Weighted cluster bounds for the extended Hubbard model of polyfuran

An infinite chain of C4H2O units is modelled by one π orbital on each of the sites A, B, C, D (carbon); E (two-coordinate oxygen). Each cell's bonds, with the far end's cell offset in brackets, are of four types:
  α: A–B, C–D, with t = 2.6
  β: B–C, with t = 2.2
  γ: D–A(1), with t = 2.2
  δ: A–E, D–E, with t = 1.8
Coordination numbers are 3 for A and D, and 2 for B, C and E.

  H = Σ_bonds [−t T_ij + V q_i q_j] + Σ_sites [(U/2) q_i² + ε q_i],

with T_ij = Σ_σ (c†_iσ c_jσ + h.c.) and q_i = n_i − Z_i. Here V = 3 and U = 10; ε = 0, Z = 1 on A, B, C and D; ε = −2, Z = 2 on E. Energies are in eV. There are n = 6/5 electrons per site, or 6 per cell, and e is the ground-state energy per site. How well do clusters of 2 to 7 sites bound e from below?

Bounds are rounded outwards (lower ones down, upper ones up), and levels are rounded down unless marked “about”. Unless stated otherwise, gaps and percentages come from the printed numbers.

Single bonds. Sharing each site's terms equally among its bonds writes H − μ Σ q_i, with μ = 7, as a sum of two-site operators h.
  α, 2 per cell (1 = A, 2 = B): h = −2.6 T_12 + 3 q_1 q_2 + (5/3) q_1² + 2.5 q_2² − (7/3) q_1 − 3.5 q_2. With N = 0 to 4 electrons the lowest levels are 13, 5 − 0.2√194 ≥ 2.2143, −4.7527, −3.4387 and 4/3.
  β, 1 per cell (1 = B, 2 = C): h = −2.2 T_12 + 3 q_1 q_2 + 2.5(q_1² + q_2²) − 3.5(q_1 + q_2). The levels are 15, 3.8, 1 − 0.2√509 ≥ −3.5123, −3.2 and 1.
  γ, 1 per cell (1 = D, 2 = A): h = −2.2 T_12 + 3 q_1 q_2 + (5/3)(q_1² + q_2²) − (7/3)(q_1 + q_2). The levels are 11, 1.8, −4.2365, −43/15 and 5/3.
  δ, 2 per cell (1 = A, 2 = E): h = −1.8 T_12 + 3 q_1 q_2 + (5/3) q_1² + 2.5 q_2² − (7/3) q_1 − 4.5 q_2. The levels are 29, 16.5 − 0.1√949 ≥ 13.4194, 2.3711, 5/3 − (1/15)√1354 ≥ −0.7865 and −2/3.
A cell has ⟨Σ q_i⟩ = 0, so e ≥ [2 × (−4.7527) − 3.5123 − 4.2365 + 2 × (−0.7865)]/5 ≥ −3.7655.

Upper bounds come from trial states. Uncorrelated sites, filled at random so as to minimize just the on-site terms, have energy 0. A Hartree–Fock state (local spins up to 0.30, hardly any net spin) gives e ≤ −1.2934. Matrix-product states of bond dimension 16, 40 and 100 give e ≤ −1.5197, −1.5249 and −1.5251. A gap is the distance from a lower bound to −1.5251, relative to the energy 1.5251 gained over the uncorrelated sites.

Anderson's clusters. Averaging a ground state over the lattice's symmetries keeps its energy and gives equivalent terms equal means. The equivalent sites are A ~ D and B ~ C. So if a cluster operator h has the same total coefficient, for each type of term, as one cell of H − μ Σ q_i, then 5e = ⟨h⟩, which is at least the lowest level λ of h over all sectors of particle number and Sᶻ. Each bound has its own best μ, and a cluster's means refer to a mixture of the lowest states of h with the right density. Several clusters (I, II, …) may share h, and then their λ add. In equal sharing, each of them counts once for every symmetric copy that it has per cell. The table gives the lower bound on e when each total is shared equally, and when the shares are optimized. Sites are named by position, so B1 is site B of cell 1.
row | sites | shape | bonds | largest sector | equal weights | optimized | gap | seconds
(a) | A0 B0 C0; D0 E0 A1; C0 D0 A1 | path; path; path | 1α 1β; 1γ 1δ; 1α 1γ | 9 | −2.5279 | −2.1800 | 43% | 0.4
(b) | A0 B0 C0; D0 E0 A1; A0 D0 E0 | path; path; path | 1α 1β; 1γ 1δ; 2δ | 9 | −2.9844 | −2.4646 | 62% | 0.3
(c) | C0 D0 E0 A1; A0 B0 C0 D0; A0 B0 D0 E0 | star; path; path | 1α 1γ 1δ; 2α 1β; 1α 2δ | 36 | −2.4648 | −1.8318 | 20% | 0.6
(d) | B0 C0 D0 E0 A1; A0 B0 C0 D0 E0 | tree; 5-ring | 1α 1β 1γ 1δ; 2α 1β 2δ | 100 | −2.1167 | −1.8022 | 18% | 0.5
(e) | A0 B0 C0 D0 E0 A1 | 5-ring, one dangling site | 2α 1β 1γ 2δ | 400 | −1.8153 | −1.6301 | 6.9% | 0.6
(f) | A0 B0 C0 D0 E0 A1 B1 | 5-ring, two dangling sites | 3α 1β 1γ 2δ | 1225 | −1.7722 | −1.6165 | 6.0% | 3
(g) | D0 A1 B1 C1 D1 E1 A2 | 5-ring, two dangling sites | 2α 1β 2γ 2δ | 1225 | −1.7992 | −1.6085 | 5.5% | 1
Optimized, (e) with 6 sites beats every equal-weight row.

Number the sites as listed, from 1. Row (b) has bonds α 12, β 23 in I, γ 13, δ 12 in II and δ 13 23 in III. Its optimized weights, at μ = 0.96, round to
  h on I = −5.2 T_12 − 2.2 T_23 + 3.68 q_1² + 9.85 q_2² + 0.15 q_3² + 6 q_1 q_2 + 3 q_2 q_3 − 2.28 q_1 − 2.12 q_2 + 0.2 q_3.
  h on II = −2.2 T_13 − 2.26 T_12 + 5.2 q_1² + 0.96 q_3² + 1.4 q_2² + 3 q_1 q_3 + 1.85 q_1 q_2 − 1.26 q_2 − 0.45 q_1 + 0.52 q_3.
  h on III = −1.34(T_13 + T_23)/2 + 0.16(q_1² + q_2²)/2 + 3.6 q_3² + 4.15(q_1 q_3 + q_2 q_3)/2 − 1.7 q_3 + 0.29(q_1 + q_2)/2.
With 0, 1, 2, … electrons the lowest levels are about 26.88, 3.34, −8.010, −8.012, −8.022, −0.82, 18.48 on I; 20.91, 7.28, −0.45, −2.76, −3.890, −0.04, 9.23 on II; 25.97, 9.25, −0.37, −0.386, −0.419, −0.26, 0.45 on III. The proved minima give e ≥ [−8.0223 − 3.8903 − 0.4188]/5 ≥ −2.4663. A separate certificate, not shown, has less rounded coefficients, and its own minima over all particle numbers give −2.4646.

Row (e) has bonds α 12 34, β 23, γ 46, δ 15 45. Its optimized weights, at μ = 0.44, round to
  h = −1.12 T_12 − 4.08 T_34 − 2.2 T_23 − 2.2 T_46 − 1.39 T_15 − 2.21 T_45 + 0.5 q_1² + 9.58 q_4² − 0.08 q_6² + 3.86 q_2² + 6.14 q_3² + 5 q_5² + 1.34 q_1 q_2 + 4.66 q_3 q_4 + 3 q_2 q_3 + 3 q_4 q_6 − 0.03 q_1 q_5 + 6.03 q_4 q_5 − 2.44 q_5 − 0.27 q_1 − 0.52 q_4 − 0.09 q_6 − 0.33 q_2 − 0.55 q_3.
The levels are about 70.64, 39.07, 19.28, 6.85, −1.02, −6.31, −8.154, −8.151, −8.147, −6.41, −1.26, 10.34, 30.24. The proved minimum gives e ≥ −8.1539/5 ≥ −1.6308. A separate certificate with less rounded coefficients gives −1.6301.

Row (g) has bonds α 23 45, β 34, γ 12 57, δ 26 56. In its certificate, at μ = 0.9, h is the sum over rows of the coefficient times the average of the operators.
operators | equal share | mean at equal shares (uncertified) | optimized coefficient, rounded
q_i² on A and D, total 10:
  q_1², q_7² | 1/2 | 0.06 | 0.49
  q_2², q_5² | 1/2 | 0.37 | 9.51
q_i on A and D, total −1.8:
  q_1, q_7 | 1/2 | 0.002 | −0.67
  q_2, q_5 | 1/2 | −0.002 | −1.13
The terms that leave no choice add −5.2(T_23 + T_45)/2 − 2.2 T_34 − 2.2(T_12 + T_57)/2 − 3.6(T_26 + T_56)/2 + 10(q_3² + q_4²)/2 + 5 q_6² + 6(q_2 q_3 + q_4 q_5)/2 + 3 q_3 q_4 + 3(q_1 q_2 + q_5 q_7)/2 + 6(q_2 q_6 + q_5 q_6)/2 − 2.9 q_6 − 1.8(q_3 + q_4)/2.
The levels are about 73.40, 48.71, 30.88, 17.13, 6.32, −1.34, −6.61, −7.40, −8.042, −8.040, −7.88, −3.35, 3.87, 14.72, 28.40. The proved minimum gives e ≥ −8.0422/5 ≥ −1.6085. Equal weights let ⟨q_2²⟩ exceed ⟨q_1²⟩ by 0.31, and the optimum brings both to about 0.32.

Reweighting (g) gains 0.1907, or 70% of its gap at equal weights. By the unrounded bounds of separate runs, reweighting only q_i² gives over 99% of that gain and only q_i gives under 1%.

The gap 0.0834 of (g) splits among the terms of H by the difference of their uncertified means:
term | coefficient per site | mean in the bound | in the best trial state | part of the gap
T_ij on α bonds | −1.04 | 1.34464 | 1.46591 | −0.1261
T_ij on β bonds | −0.44 | 0.95769 | 0.74195 | 0.0949
T_ij on γ bonds | −0.44 | 0.99513 | 0.59903 | 0.1743
T_ij on δ bonds | −0.72 | 0.44291 | 0.44438 | −0.0011
q_i² on A and D | 2 | 0.31714 | 0.29132 | −0.0516
q_i² on B and C | 2 | 0.30438 | 0.28194 | −0.0449
q_i² on E | 1 | 0.08620 | 0.08772 | 0.0015
q_i q_j on α bonds | 1.2 | −0.17778 | −0.19068 | −0.0155
q_i q_j on β bonds | 0.6 | −0.11326 | −0.08141 | 0.0191
q_i q_j on γ bonds | 0.6 | −0.12262 | −0.06351 | 0.0355
q_i q_j on δ bonds | 1.2 | −0.03331 | −0.03619 | −0.0035
q_i on E | −0.4 | −0.08436 | −0.08578 | 0.0006
These approximate parts add up to 0.0832.

Result: −1.6085 ≤ e ≤ −1.5251 eV, a gap of 5.5%. The lower bound comes from row (g), as worked above. The best mean-field energy found, −1.2934, is too high by 0.2317 to 0.3151.